Anharmonic zero-point energy of the difluoromethyl radical

In dimensionless normal coordinates q ∈ ℝ⁶, without rotational and Coriolis terms, model the difluoromethyl radical (SMILES F[CH]F) by H = Σωᵢ(pᵢ² + qᵢ²)/2 + V₃ + V₄ + 4Σqᵢ⁶, with pᵢ = −i∂ᵢ. In cm⁻¹, ω₁ = 3113 (C–H stretch), ω₂ = 1332 (bend), ω₃ = 1179 (C–F stretch), ω₄ = 1171 (C–F stretch), ω₅ = 992 (bend) and ω₆ = 547 (bend), and

V₃ = −327q₁³ + 52q₁²q₅ + 199q₁q₂² + 328q₁q₅² − 66q₂²q₄ + 88q₂q₃q₄ − 77q₂q₃q₅ + 43q₂q₃q₆ − 162q₃²q₄ − 37q₄³ − 36q₄²q₆ − 60q₅³ − 13q₆³,
V₄ = 45q₁⁴ − 117q₁²q₂² − 60q₁²q₂q₃ − 7.7q₁²q₃² − 1.1q₁²q₄² − 149q₁²q₅² + 31q₁q₅³ + 6.6q₂⁴ + 5q₂²q₃² + 5.3q₂²q₄² + 26q₂²q₅² − 2.6q₂²q₆² + 2.4q₃⁴ + 18q₃²q₄² + 2.2q₃²q₅² − 4.8q₃²q₆² + 0.5q₄⁴ − 2.3q₄²q₅² − 2.1q₄²q₆² + 13q₅⁴ + 0.79q₆⁴.

These are the leading terms, rounded, of a fit to B3LYP/def2-TZVPP gradients, and the sextic wall is added by hand. Bound the lowest eigenvalue E. All claims are about this model, not about experiment.

Bounds, including any figure marked "at least", are rounded outwards (lower ones down, upper ones up), and the threshold for t is rounded up. Widths and percentages come from the printed numbers.

The wall is needed. Without it, the potential along q = t(1, 1, 0, 0, 0, 0) is 2222.5t² − 128t³ − 65.4t⁴, negative beyond t = 4.94, so a wave packet moved out there has arbitrarily low energy.

The harmonic ground state has energy 4167, plus ¾(45 + 6.6 + 2.4 + 0.5 + 13 + 0.79) + ¼(−117 − 7.7 − 1.1 − 149 + 5 + 5.3 + 26 − 2.6 + 18 + 2.2 − 4.8 − 2.3 − 2.1) = −6.3075 from V₄ and 45 from the wall. So E ≤ 4205.6925. At second order, V₃'s mean slopes lower this by 227²/6226 + 169.5²/2342 + 64²/1984 + 37.5²/1094 = 23.894, and its three-quantum states by 19.754 (8.587 from q₁³). The result, 4162.045, is no bound.

For polynomials Wᵢ(q), ‖(∂ᵢ + Wᵢ)ψ‖² ≥ 0 says that pᵢ² ≥ ∂ᵢWᵢ − Wᵢ². So E ≥ L if the potential plus Σωᵢ(∂ᵢWᵢ − Wᵢ²)/2 − L is a sum of squares. A semidefinite program finds W and Gram matrices of sizes 50 and 34, which are then made exact and checked. The slack is the distance from L to the best upper bound, 4161.72, relative to the 44.0 by which the harmonic state lies above that.

terms in Wᵢ | coefficients | L | slack | time
linear | 24 | 2993.9 | 2650% | 1.1 s
linear, and qᵢ², qᵢ³ | 34 | 3433.5 | 1660% | 900 ms
any quadratic (without qᵢ³) | 92 | 3609.1 | 1260% | 1.1 s
cubic in qᵢ and one other mode | 132 | 4092.8 | 157% | 1.2 s
any cubic | 268 | 4141.6 | 46% | 3.3 s

Ritz's method gives E ≤ 4181.26 with up to 2 quanta (28 states), 4162.37 with up to 4 quanta (210 states), 4161.87 with up to 6 quanta (924 states) and 4161.72 with up to 10 quanta (8008 states).

The last certificate's largest terms are

W₁ ≈ 0.989q₁ − 0.103q₁² − 0.064 + 0.056q₅²
W₂ ≈ 1.007q₂ + 0.076q₁q₂ − 0.048q₁²q₂ − 0.029q₂q₄
W₃ ≈ 1.007q₃ − 0.087q₃q₄ + 0.024q₂q₄ − 0.024q₂q₅
W₄ ≈ 1.006q₄ − 0.091 − 0.046q₃² − 0.029q₄²
W₅ ≈ 0.978q₅ + 0.156q₁q₅ − 0.063q₁²q₅ − 0.061q₅²
W₆ ≈ 1.016q₆ − 0.049 + 0.022q₆³ − 0.021q₆²

To first order, −327q₁³ calls for 3·(−327)/9339 = −0.11 as the coefficient of q₁² in W₁; the optimum has −0.10. The dual program is a relaxation: it minimizes the energy over moments of q that obey just these inequalities. The next table gives the fall in L when one Wᵢ alone is kept linear, and uncertified moments for linear W / cubic W / the best Ritz state.

mode | loss | ⟨q⟩ | ⟨q²⟩ | ⟨q⁴⟩
1 (3113) | 270 | −0.146 / 0.070 / 0.067 | 0.812 / 0.530 / 0.521 | 6.55 / 0.82 / 0.82
2 (1332) | 8.3 | 0 | 0.856 / 0.504 / 0.496 | 6.99 / 0.76 / 0.73
3 (1179) | 4.8 | 0 | 0.643 / 0.498 / 0.491 | 2.63 / 0.74 / 0.71
4 (1171) | 15 | 0.093 / 0.137 / 0.131 | 0.565 / 0.514 / 0.505 | 1.66 / 0.79 / 0.75
5 (992) | 42 | 0.158 / 0.067 / 0.065 | 1.076 / 0.518 / 0.509 | 12.42 / 0.83 / 0.78
6 (547) | 6.1 | 0.045 / 0.063 / 0.058 | 0.548 / 0.487 / 0.477 | 0.70 / 0.71 / 0.66

Of the first row's slack, the second row (one-mode terms) removes 38%, and the fourth (those and pairs of modes) 94%. For this model of the difluoromethyl radical, 4141.6 ≤ E ≤ 4161.72, a width of 0.48% of E. The harmonic value 4167 is too high by at least 5.2, and the second-order one is too high by at least 0.32. With the wall raised from 4, the same methods give [4195, 4239] (width 44) at 12 and [4342, 4432] (width 90) at 40.

Gaps and ratios use the printed bounds unless stated. Intermediate decimals and uncertified values are each rounded from full precision. The final lower bound is the row 'any cubic', and needs its whole certificate, not just the terms printed.